Contact forces on a line: energy bounds for AAAABC with masses 1 : 2 : 1

Particles on a continuous line, at zero total momentum, have H = Σpᵢ²/2mᵢ − Σgᵢⱼ δ(xᵢ − xⱼ), with ħ = 1, masses m_A = 1, m_B = 2 and m_C = 1, and couplings g_AA = 1, g_AB = 3, g_AC = −1 and g_BC = 4. Like particles are bosons. Bound the bottom E of the spectrum of AAAABC, and test its stability.

Bounds given as decimals are rounded outwards (lower ones down, upper ones up), and decimal values of ε down. Percentages come from the printed numbers.

Pairs. If the kinetic energy is shared out as Σaᵢⱼpᵢⱼ², with pᵢⱼ conjugate to xᵢ − xⱼ, each attractive pair contributes at least −g²/4a. With μ the reduced mass, the naive a = 1/(10μ) drops the pairs' overall motion, and Hall and Post's a = (mᵢ + mⱼ)/(2μΣm) does not. Their optimized version also mixes spectators' momenta into each pᵢⱼ (particles are numbered alphabetically). Percentages are gaps to the best upper bound, relative to its size.
The attractive pairs AA, AB and BC get a = (1/5, 3/20, 3/20) and E ≥ 6 × (−5/4) + 4 × (−15) − 80/3 = −565/6 (327%), or a = (2/7, 9/28, 9/28) and E ≥ 6 × (−7/8) + 4 × (−7) − 112/9 = −1645/36 (107%). With p₁₂ = (p₁ − p₂)/2, p₁₅ = (p₁ − p₅)/2 − (24/89)(p₂ + p₃ + p₄) − (59/178)p₆ and p₅₆ = (p₅ − p₆)/2 + (67/194)(p₁ + p₂ + p₃ + p₄), the shares can be a = (0.2029, 0.5013, 0.6928), rounded down, and E ≥ −31.12 (41%).

Orderings. Cut space into the orderings of the particles, and split each contact's g into shares y and y′ for the two orderings that meet there. In one ordering, give the particles numbers u that step up by y from left to right. Completing the squares |∂ᵢΨ + 2mᵢuᵢΨ|², with Σmu shifted to 0, absorbs those shares and leaves the energy ε = −2[Σmu² − (Σmu)²/Σm], so E ≥ min ε. One choice is y = g/2. Another is Barta's, 2mᵢuᵢ = −∂ᵢ ln ψ for ψ = exp(−Σκᵢⱼ|xᵢ − xⱼ|) with κ = μg, and then ε is ψ's local energy. Mirror images are counted together.
Here κ = 1/2 (AA), 2 (AB), −1/2 (AC) and 8/3 (BC).
ordering | ε for y = g/2 | 2mu from ψ | its ε
AAAABC | −37 | −3, −2, −1, 0, 16/3, 2/3 | −43/3
AAAACB | −115/7 | −3, −2, −1, 0, −14/3, 32/3 | −139/3
AAABAC | −28 | −3, −2, −1, 4/3, 4, 2/3 | −47/3
AAABCA | −250/7 | −3, −2, −1, 4/3, 5/3, 3 | −40/3
AAACAB | −34/7 | −3, −2, −1, −11/3, −1, 32/3 | −128/3
AAACBA | −178/7 | −3, −2, −1, −11/3, 20/3, 3 | −88/3
AABAAC | −202/7 | −3, −2, −8/3, 3, 4, 2/3 | −21
AABACA | −136/7 | −3, −2, −8/3, 3, 5/3, 3 | −56/3
AABCAA | −223/7 | −3, −2, −8/3, 8/3, 2, 3 | −55/3
AACAAB | −52/7 | −3, −2, −8/3, −2, −1, 32/3 | −41
AACABA | −82/7 | −3, −2, −8/3, −2, 20/3, 3 | −83/3
ABAAAC | −178/7 | −3, −20/3, 2, 3, 4, 2/3 | −91/3
ABAACA | −124/7 | −3, −20/3, 2, 3, 5/3, 3 | −28
ACAAAB | −82/7 | −3, −5/3, −3, −2, −1, 32/3 | −124/3
BAAAAC | −124/7 | −32/3, 1, 2, 3, 4, 2/3 | −131/3
Halving is limited by AAAABC, where u = (0, 1/2, 1, 3/2, 3, 5) and E ≥ −2[93/2 − 14²/7] = −37 (68%). Barta's choice is limited by AAAACB, and gives E ≥ −139/3 (110%).

Best shares. Maximizing min ε, with y + y′ ≥ g at each contact, is a convex problem, whose solution is rounded here. The last column compares its multipliers with the orderings' probabilities in the best one-term trial state, each rounded so that they add up to 1.
ordering | y | ε | probability
AAAABC | 0.5, 0.5, 0.5, 1.53, 0.42 | −22.82 | 0.101 / 0.127
AAAACB | 0.5, 0.5, 0.5, −2.17, 3.58 | −22.80 | 0.048 / 0.020
AAABAC | 0.5, 0.5, 1.44, 1.47, −1.4 | −22.68 | 0.152 / 0.176
AAABCA | 0.5, 0.5, 0.96, 1.32, 0.4 | −22.68 | 0.054 / 0.072
AAACAB | 0.5, 0.5, −1.23, 1.17, 2.17 | −22.76 | 0.023 / 0.016
AAACBA | 0.5, 0.5, −1.21, 2.68, 0.83 | −22.83 | 0.045 / 0.042
AABAAC | 0.5, 1.24, 1.56, 0.5, −1.43 | −22.82 | 0.164 / 0.162
AABACA | 0.5, 0.91, 2.04, −0.57, 0.43 | −22.77 | 0.050 / 0.067
AABCAA | 0.5, 0.82, 2, −0.43, 0.5 | −22.83 | 0.047 / 0.059
AACAAB | 0.5, −0.37, 0.23, 0.5, 2.28 | −22.83 | 0.017 / 0.015
AACABA | 0.5, −0.37, 0.21, 2.18, 0.72 | −22.72 | 0.034 / 0.038
ABAAAC | 1, 1.76, 0.5, 0.5, −1.41 | −22.77 | 0.135 / 0.106
ABAACA | 0.77, 2.09, 0.5, −0.63, 0.41 | −22.86 | 0.038 / 0.043
ACAAAB | 0.37, −0.63, 0.5, 0.5, 2.23 | −22.79 | 0.019 / 0.017
BAAAAC | 2, 0.5, 0.5, 0.5, −1.37 | −22.82 | 0.073 / 0.040
So E ≥ −22.86, and with six decimals in y, E ≥ −22.78 (3.4%, 0.1 s).

Upper bounds. The state exp(−Σ c × gap between neighbours) is continuous if each rate c depends only on the two groups that the gap separates, and an ordering then has weight Π1/c, as does its mirror image.
Barta's ψ has c = 3 (A|AAABC), 32/3 (B|AAAAC), 2/3 (C|AAAAB), 5 (AA|AABC), 29/3 (AB|AAAC), 14/3 (AC|AAAB), 6 (BC|AAAA), 6 (AAA|ABC) and 23/3 (AAB|AAC), and the weighted mean of its ε gives E ≤ −20.56. Rates (3.4, 8.9, 1.4, 5.8, 8.9, 5.1, 7.1, 7, 7.6) give −21.65, and a sum of six such terms gives −22.04 (6.7 s).

Result. The same method bounds the fragments, whose energies are the break-up thresholds. For the whole cluster, −22.78 ≤ E ≤ −22.04. The thresholds obey E(AAAAB) ≥ −21.34, E(AAABC) ≥ −15.95, E(AAAB) + E(AC) ≥ −13.43 and E(AABC) + E(AA) ≥ −11.25, and the rest are no lower than the last, so AAAABC is stable by at least 0.70.